A wire network of six cells at flux 3/8 per square

· 1 · 2 ·
3 3 3 2 4
5 3 2 2 ·
6 · · · ·

Equal digits mark the unit squares of one cell, and thin wires follow the cells' outlines. With f = 3/8 flux quanta per square, bound the lowest eigenvalue λ of (−i d/ds − a)², where a is the vector potential along a wire and junctions are Kirchhoff. In a superconductor, λ sets the Little–Parks shift of Tc.

Bounds are rounded outwards (lower ones down, upper ones up). Percentages come from the printed bounds.

From the picture's lower left corner, the junctions are at A(1, 3), B(2, 3), C(3, 3), D(4, 3), E(0, 2), F(4, 2), G(0, 1), H(1, 1), I(2, 1). A ring of length P whose flux is δ from an integer costs at least (2πδ/P)². Share out each wire's kinetic energy among rings:

cells enclosed | wires | P | flux | level | share | share×level ≥
1 | AB AB′ | 4 | 3/8 | 9π²/256 | 1/2 | 0.1734
2 | CD CI DF FI | 10 | 3/2 | π²/100 | 1/2 | 0.0493
3 | AB AE BC CI EH HI | 10 | 3/2 | π²/100 | 1/2 | 0.0493
4 | DF DF′ | 4 | 3/8 | 9π²/256 | 1/2 | 0.1734
5 | EG EH GH | 4 | 3/8 | 9π²/256 | 1/2 | 0.1734
6 | GH GH′ | 4 | 3/8 | 9π²/256 | 1/2 | 0.1734
1, 2, 3, 4, 5, 6 | AB′ AE BC CD DF′ EG FI GH′ HI | 20 | 9/2 | π²/400 | 1/2 | 0.0123

No wire's shares may exceed 1 in all, and each wire collects share×level from every ring through it. The phase θ is for later.

wire | cells beside it | ℓ | θ = 2πf∫x dy | share used | cost per probability
AB | 1, 3 | 1 | 0 | 1 | 0.1734 + 0.0493 = 0.2227
AB′ | 1 | 3 | −3π/4 | 1 | 0.1734 + 0.0123 = 0.1857
AE | 3 | 2 | 0 | 1 | 0.0493 + 0.0123 = 0.0616
BC | 3 | 1 | 0 | 1 | 0.0493 + 0.0123 = 0.0616
CD | 2 | 3 | −3π/4 | 1 | 0.0493 + 0.0123 = 0.0616
CI | 2, 3 | 3 | −15π/4 | 1 | 0.0493 + 0.0493 = 0.0986
DF | 2, 4 | 1 | −3π | 1 | 0.0493 + 0.1734 = 0.2227
DF′ | 4 | 3 | −15π/4 | 1 | 0.1734 + 0.0123 = 0.1857
EG | 5 | 1 | 0 | 1 | 0.1734 + 0.0123 = 0.1857
EH | 3, 5 | 2 | −3π/4 | 1 | 0.0493 + 0.1734 = 0.2227
FI | 2 | 3 | −3π | 1 | 0.0493 + 0.0123 = 0.0616
GH | 5, 6 | 1 | 0 | 1 | 0.1734 + 0.1734 = 0.3468
GH′ | 6 | 3 | 3π/4 | 1 | 0.1734 + 0.0123 = 0.1857
HI | 3 | 1 | 0 | 1 | 0.0493 + 0.0123 = 0.0616

The cheapest wire bounds the whole, so λ ≥ 0.0616, set by AE, BC, CD, FI and HI. From above, London's trial state has constant modulus. If its phase winds (0, 2, 2, 0, 0, 0) times around the cells, its loop currents 2πj obey Kirchhoff's equations, with lengths as resistances and winding − flux as the source:

4j₁ − j₃ = −3/8
10j₂ − 3j₃ − j₄ = 2 − 3/2
−j₁ − 3j₂ + 10j₃ − 2j₅ = 2 − 3/2
−j₂ + 4j₄ = −3/8
−2j₃ + 4j₅ − j₆ = −3/8
−j₅ + 4j₆ = −3/8

Thus j ≈ (−0.0847, 0.0528, 0.0362, −0.0805, −0.1057, −0.1202), and Σj×(right side) ≈ 0.1912. Times 4π², over the total length 28, this gives λ ≤ 0.2696. The windings (0, 1, 2, 0, 0, 0) give the next-lowest value, 0.2825.

Solving on each wire gives an exact count. The levels below k² number Σ⌊kℓ/π⌋ plus the negative pivots of the Hermitian matrix with diagonal Σ cot kℓ and off-diagonals −Σexp(iθ)/sin kℓ.

Here every kℓ is below π, so only the pivots count.

k | pivots, A to I | count
0.4263 | 3.38, 3.71, 1.23, 1.91, 3.02, 0.993, 2.67, 4.67, 0.0023 | 0
0.4264 | 3.38, 3.71, 1.22, 1.91, 3.02, 0.991, 2.67, 4.67, −0.0015 | 1

The count gives 0.181731 ≤ λ ≤ 0.181817. The rings reach 34% of that upper bound, and London's exceeds it by 48%.

The three methods at this and other fields:

flux f | rings' bound, best shares | λ | London's bound | windings
1/20 | 0.0148 | 0.0279 to 0.0280 | 0.0283 | (0, 0, 0, 0, 0, 0)
1/10 | 0.0355 | 0.0547 to 0.0548 | 0.0685 | (0, 0, 1, 0, 0, 0)
1/5 | 0.0216 | 0.0612 to 0.0613 | 0.0698 | (0, 1, 1, 0, 0, 0)
3/10 | 0.0532 | 0.132 to 0.133 | 0.195 | (0, 1, 2, 0, 0, 0)
3/8 | 0.0628 | 0.181731 to 0.181817 | 0.270 | (0, 2, 2, 0, 0, 0)
2/5 | 0.0462 | 0.174 to 0.175 | 0.280 | (0, 2, 2, 0, 0, 0)
1/2 | 0.0610 | 0.158 to 0.159 | 0.320 | (0, 2, 2, 0, 1, 0)